Replacing the long-range repulsion in an acyclic C₆H₈ non-Kekulé diradical by a short-range lower bound

The molecule is C₆H₈, with the SMILES [CH2]C([CH2])=CC=C. Its six carbons, numbered in that order, have one π orbital each, and the five bonds are 1–2–3, 4–5–6 and 2–4. The Hamiltonian is H = −t Σ hᵢⱼ + U Σ nᵢ↑nᵢ↓ + Σ Vᵢⱼ(nᵢ − 1)(nⱼ − 1), where hᵢⱼ = Σσ (c†ᵢσ cⱼσ + h.c.) hops along a bond. Here t = 2.4 eV and U = 11.26 eV. The geometry is idealized as flat, with bonds of 1.4 Å and 120° angles; 1–2–4–5 and 2–4–5–6 are trans. The last sum has each pair of atoms once. At r Å apart, Vᵢⱼ is Ohno's form U/√(1 + (Ur/14.4)²) rounded to 0.01 eV, which at the shortest distances gives 7.59 eV at 1.40 Å, 5.25 eV at 2.425 Å and 4.68 eV at 2.80 Å.

E₀ is the lowest energy of this finite Pariser–Parr–Pople model with six π electrons. How much of the repulsion can a short-range model keep, while staying below it as an operator?

Bounds are rounded outwards (lower ones down, upper ones up), and the uniform repulsion W is rounded down. Errors come from the printed numbers.

Up to one-body terms the repulsion is ½Σᵢⱼ Vᵢⱼnᵢnⱼ, with Vᵢᵢ = U. Its rows are:
atom 1: 11.26, 7.59, 5.25, 5.25, 3.67, 2.87
atom 2: 7.59, 11.26, 7.59, 7.59, 5.25, 3.67
atom 3: 5.25, 7.59, 11.26, 5.25, 4.68, 3.28
atom 4: 5.25, 7.59, 5.25, 11.26, 7.59, 5.25
atom 5: 3.67, 5.25, 4.68, 7.59, 11.26, 7.59
atom 6: 2.87, 3.67, 3.28, 5.25, 7.59, 11.26

Put xᵢ = nᵢ − 1, so that Σxᵢ = 0; all eigenvalues below are on such neutral vectors. If V − W is positive semidefinite on them, dropping ½x·(V − W)x can only lower the energy. This is Onsager's argument, and it leaves the repulsion W and a one-body potential. The simpler model's ground state, tried in the full H, also gives an upper bound. A uniform on-site W can be as large as V's least eigenvalue, 2.154 eV, whose charge pattern is (0.19, −0.70, 0.28, 0.52, −0.36, 0.07). With W = 2.15 eV, the dropped term's mean in H's numerical ground state is spread over V's eigenvectors as follows.

eigenvalue v | ⟨x²⟩ along it | ½(v − 2.15)⟨x²⟩
2.154 | 0.5836 | 0.001
2.988 | 0.5429 | 0.227
5.562 | 0.2966 | 0.506
6.026 | 0.2281 | 0.442
12.114 | 0.0768 | 0.383

A small semidefinite program then chooses, for each of two ranges, a W that is positive semidefinite on neutral vectors and makes that mean nearly least, and V − W ⪰ 0 is checked exactly after rounding. The table has each entry where some W isn't 0.

atom or pair | V | W on-site | W up to one bond
1 | 11.26 | 5.37 | 4.19
2 | 11.26 | 0.82 | 6.68
3 | 11.26 | 5.19 | 6.85
4 | 11.26 | 3.23 | 4.37
5 | 11.26 | 1.20 | 2.65
6 | 11.26 | 5.18 | 7.44
1–2 | 7.59 | 0 | 2.56
2–3 | 7.59 | 0 | 3.15
2–4 | 7.59 | 0 | 2.05
4–5 | 7.59 | 0 | 0.38
5–6 | 7.59 | 0 | 1.59

Each interacting model's energy is certified by Cholesky factorization in every spin sector, in about 0.08 s. The best determinant found, with Sᶻ = 1, gives −9.977 eV, which is 0.493 eV above the last row's upper bound. Errors are measured from that bound, as shares of this correlation energy.

W | largest eigenvalue of V − W | dropped term's mean in H's state | Σ⟨nᵢ↑nᵢ↓⟩ in the simpler model | E₀ ≥ | E₀ ≤ | lower bound's error
none (Hartree) | 12.11 | 3.417 | degenerate | −14.773 | – | 873%
uniform on-site | 9.96 | 1.559 | 1.05 | −12.307 | −10.121 | 373%
on-site | 8.78 | 0.837 | 0.95 | −11.428 | −10.314 | 194%
up to one bond | 5.21 | 0.356 | 0.91 | −10.869 | −10.418 | 81%
all of V | 0.00 | 0.000 | 0.86 | −10.471 | −10.470 | –

Cutting V off in the fluctuations x, while keeping the one-body potential, isn't safe. Taking U alone or U and the bonds' Vᵢⱼ as W leaves least eigenvalues of −9.11 and −8.84 eV in V − W, and gives energies of about −6.042 and −10.486 eV, the first of which is above E₀.